CH₃ torsion in 1,1-difluoropropene: the A–E splitting

The CH₃ group of 1,1-difluoropropene (SMILES CC=C(F)F) turns about its C–C bond. In cm⁻¹, on 2π-periodic functions,

H = −5.6 d²/dφ² + V, V = 397(1 − cos 3φ)/2 − 2(1 − cos 6φ)/2.

V was fitted to MP2/def2-TZVP energies along a relaxed scan, and F = 5.6 comes from the reduced moment of inertia; the rounded numbers define H.

H mixes the waves exp(imφ) only within a class of m modulo 3. Let E_A and E_E be the lowest levels for m ≡ 0 and m ≡ 1, and bound δ = E_E − E_A. All claims are about this model, not about experiment.

Bounds, including derived ones, are rounded outwards (lower ones down, upper ones up). Widths, ratios and the difference of two Ritz values come from the printed numbers.

With c = cos 3φ, V = 196.5 − 198.5c + 2c² ≥ 0. The positive function exp(bc) has local energy Hψ/ψ = V + 50.4(bc − b²(1 − c²)). At b = 1.26 that is 116.485 − 134.996c + 82.01504c², least at c = 0.823, so by Barta's inequality both levels are at least 60.93.

In plane waves the diagonal is 5.6m² + 197.5, and m is coupled to m ± 3 by −99.25 and to m ± 6 by 0.5. For E_E keep the 5 waves m = −5, −2, 1, 4, 7, whose diagonal entries are 337.5, 219.9, 203.1, 287.1, 471.9. The lowest eigenvector of this block is about (0.216, 0.591, 0.689, 0.349, 0.085), and gives E_E ≤ 68.00.

Since V ≥ 0 and E_E ≤ 68, on the omitted waves H − E_E is at least the diagonal matrix 5.6m² − 68, which is 290.4 at m = −8, 492 at m = 10, 609.6 at m = −11 and 878.4 at m = 13, and larger beyond. Eliminating them (a Schur complement) therefore takes at most Σₘ H_am H_mb/(5.6m² − 68) from the block, as a matrix in a and b. The corners lose 99.25²/290.4 + 0.5²/609.6 = 33.921 at m = −5 and 99.25²/492 + 0.5²/878.4 = 20.022 at m = 7; the off-diagonal entries beside them lose −0.171 and −0.101, and the diagonal loses 0.000861 at m = −2 and 0.000508 at m = 4. With 66.08 subtracted from its diagonal, the lowered block has the positive pivots 237.5, 112.5, 49.81, 25.02, 0.77. So E_E ≥ 66.08.

Keeping more waves of least |m| in each class gives:

waves | E_A | E_E | δ | width/final δ | time
1 | ≤ 197.5 | ≤ 203.2 | no bound | – | 1 ms
3 | [41, 81] | [−10, 84] | [−91, 43] | 9500 | 9 ms
5 | [66.50, 67.55] | [66.08, 68.00] | [−1.5, 1.5] | 210 | 20 ms
7 | [66.857, 66.874] | [66.866, 66.903] | [−0.008, 0.046] | 3.8 | 30 ms
9 | [66.860996, 66.861097] | [66.87507, 66.87538] | [0.01397, 0.01439] | 0.030 | 50 ms
11 | [66.86101095, 66.86101126] | [66.8751226, 66.8751238] | [0.0141113, 0.0141129] | 0.00011 | 70 ms
13 | [66.86101098, 66.86101099] | [66.87512274, 66.87512275] | [0.01411175, 0.01411177] | 1.4×10⁻⁶ | 90 ms

With 1 wave the omitted floor, 50.4 at |m| = 3, is not above the rounded upper bound 197.5, so E_A has no Schur bound. Barta's bound misses E_A by 5.9, or 420 times δ, and the Schur bound overtakes it with 5 waves. The two levels' brackets separate with 9 waves. The difference of two Ritz values is no bound: with 7 waves it is 0.029. For 1,1-difluoropropene the splitting is 423.05 to 423.07 MHz, 0.00252 of the free rotor's value 5.6 cm⁻¹.

Changing one thing at a time:

change | waves | E_A | δ | lower end/0.01411175
CD₃ (F = 2.96) | 15 | [49.269, 49.270] | [0.0001846, 0.0001847] | 0.0131
CT₃ (F = 2.07) | 17 | [41.433, 41.434] | [8.378×10⁻⁶, 8.380×10⁻⁶] | 0.000594
cos 6φ term dropped | 13 | [67.402, 67.403] | [0.0138615, 0.0138616] | 0.982
coefficient 397 lowered to 340 | 11 | [61.530, 61.531] | [0.02879, 0.02880] | 2.04
coefficient 397 raised to 460 | 13 | [72.313, 72.314] | [0.006726, 0.006727] | 0.477

Without the term in cos 6φ H is Mathieu's operator with q = 397/50.4 ≈ 7.87698. The deep-well formula 302.4·√(2/π)·q^(3/4)·exp(−4√q) gives 0.01511, which is 1.09 times the certified 0.0138615.

Gaps and ratios use the printed bounds unless stated. Intermediate decimals and uncertified values are each rounded from full precision. The final splitting is the row with 13 waves.